Cluster expansion of a lattice gas on the stacked triangular lattice: how to share the energy among clusters

The infinite stacked triangular lattice consists of the integer points (x, y, z), with metric R² = x² + xy + y² + 2z². Each site has an occupation n = 0 or 1, and H = Σ V nᵢnⱼ + Σ W nᵢnⱼnₖ − Σ μ nᵢ, counting each pair once, with couplings labelled by symmetry class. W acts on every image of the equilateral triangle (0,0,0), (1,0,0), (0,1,0) (2 per site).

class | R² | example | pairs per site
1 | 1 | (0,0,0) to (1,0,0) | 3
2 | 2 | (0,0,0) to (0,0,1) | 1

Bound the ground-state energy per site, E₀, for (V₁, V₂, W, μ) = (3, 2, −1, 10), (4, 1, −1, 6) and (3, 1, 1, 18).

With spatial averages θ = ⟨n⟩, P = ⟨nᵢnⱼ⟩ and T = ⟨nᵢnⱼnₖ⟩, the energy per site is E = 3V₁P₁ + V₂P₂ + 2WT − μθ. If a cluster's energy ε averages to E over its symmetry images, then E₀ ≥ min ε. Equal shares divide each coefficient by the number of such terms in the cluster. Optimized shares, from a linear program, move weight between terms that are congruent under the lattice's symmetries. Consistent marginals also allow differences of congruent products that are not in H, which average to zero too. Every bound is checked exactly on all states. The clusters need not be nested, and a site's letter also stands for its value.

sites | cluster | terms in θ, P₁, P₂, T | states up to symmetry
6 | a (0,0,0), b (1,0,0), c (0,1,0), d (0,0,1), e (1,0,1), f (0,1,1) | 6, 6, 3, 2 | 13
8 | a (0,0,0), b (1,0,0), c (0,1,0), d (1,1,0), e (0,0,1), f (1,0,1), g (0,1,1), k (1,1,1) | 8, 10, 4, 4 | 58
10 | a (0,0,0), b (1,0,0), c (2,0,0), d (0,1,0), e (1,1,0), f (0,0,1), g (1,0,1), k (2,0,1), l (0,1,1), m (1,1,1) | 10, 14, 5, 6 | 288
14 | a (1,0,0), b (2,0,0), c (0,1,0), d (1,1,0), e (2,1,0), f (0,2,0), g (1,2,0), k (1,0,1), l (2,0,1), m (0,1,1), o (1,1,1), p (2,1,1), r (0,2,1), s (1,2,1) | 14, 24, 7, 12 | 904

The 6-site cluster can be checked by hand. The table below lists its states up to symmetry, with their sums of the terms in θ, P₁, P₂, T, and their energies.
For (3, 2, −1, 10), equal shares for (θ, P₁, P₂, T) are (−5/3, 3/2, 2/3, −1), which gives ε₁ ≥ −7/2.
For (4, 1, −1, 6), equal shares are (−1, 2, 1/3, −1), which gives ε₂ ≥ −2.
For (3, 1, 1, 18), equal shares are (−3, 3/2, 1/3, 1), which gives ε₃ ≥ −26/3.

abcdef | sums of its terms | 6ε₁ | 3ε₂ | 6ε₃
000000 | 0, 0, 0, 0 | 0 | 0 | 0
000001 | 1, 0, 0, 0 | −10 | −3 | −18
000011 | 2, 1, 0, 0 | −11 | 0 | −27
000111 | 3, 3, 0, 1 | −9 | 6 | −21
001001 | 2, 0, 1, 0 | −16 | −5 | −34
001010 | 2, 0, 0, 0 | −20 | −6 | −36
001011 | 3, 1, 1, 0 | −17 | −2 | −43
001110 | 3, 1, 0, 0 | −21 | −3 | −45
001111 | 4, 3, 1, 1 | −15 | 4 | −37
011011 | 4, 2, 2, 0 | −14 | 2 | −50
011101 | 4, 2, 1, 0 | −18 | 1 | −52
011111 | 5, 4, 2, 1 | −12 | 8 | −44
111111 | 6, 6, 3, 2 | −6 | 15 | −36

For (3, 2, −1, 10), take particles only where y + z ≡ 0 mod 2 (2-site cell, space group Immm). Its moments (θ, P₁, P₂, T) are (1/2, 1/6, 0, 0), so E₀ ≤ −7/2. The table gives a lowest state of each cluster under equal shares, and its lower bounds. Gaps, in brackets, are relative to the ordering energy (a uniformly random configuration’s energy minus this one’s), −5/2 + 7/2 = 1. Consistent marginals gain nothing over optimized shares on these clusters. An entry “same” repeats the bound to its left.

sites | lowest state | equal | optimized
6 | 001110 | −7/2 | same
8 | 01101001 | −41/10 (60%) | −7/2
10 | 0011010001 | −4 (50%) | −7/2
14 | 01100011000110 | −30/7 (79%) | −7/2

So E₀ = −7/2. On 8 sites equal shares pick 01101001, which, averaged over the cluster's symmetries, gives ⟨bc⟩ = 1/2 but ⟨ab⟩ = 0, although these are congruent.

For (4, 1, −1, 6), take particles only where x − y − z ≡ 0 mod 3 (3-site cell, space group R-3m). Its moments are (1/3, 0, 0, 0), so E₀ ≤ −2. Gaps, in brackets, are relative to the ordering energy, 2. Consistent marginals gain nothing over optimized shares on these clusters.

sites | lowest state | equal | optimized
6 | 001010 | −2 | same
8 | 10011001 | −5/2 (25%) | −2
10 | 0011010001 | −12/5 (20%) | −2
14 | 01100011000110 | −18/7 (29%) | −2

So E₀ = −2. On 8 sites equal shares pick 10011001, which gives ⟨b⟩ = 0 but ⟨a⟩ = 1.

For (3, 1, 1, 18), take vacancies only where x − y − z ≡ 0 mod 3 (3-site cell, space group R-3m). Its moments are (2/3, 1/3, 1/3, 0), so E₀ ≤ −26/3. Gaps, in brackets, are relative to the ordering energy, −25/4 + 26/3 = 29/12. Consistent marginals gain nothing over optimized shares on these clusters.

sites | lowest state | equal | optimized
6 | 011101 | −26/3 | same
8 | 10111101 | −47/5 (30%) | −26/3
10 | 1011110111 | −341/35 (45%) | −26/3
14 | 11101111110111 | −141/14 (58%) | −26/3

So E₀ = −26/3. On 8 sites equal shares pick 10111101, which gives ⟨bf⟩ = 0 but ⟨ae⟩ = 1.

The linear programs for the two largest clusters took 0.1 s on 10 sites and 0.4 s on 14 sites.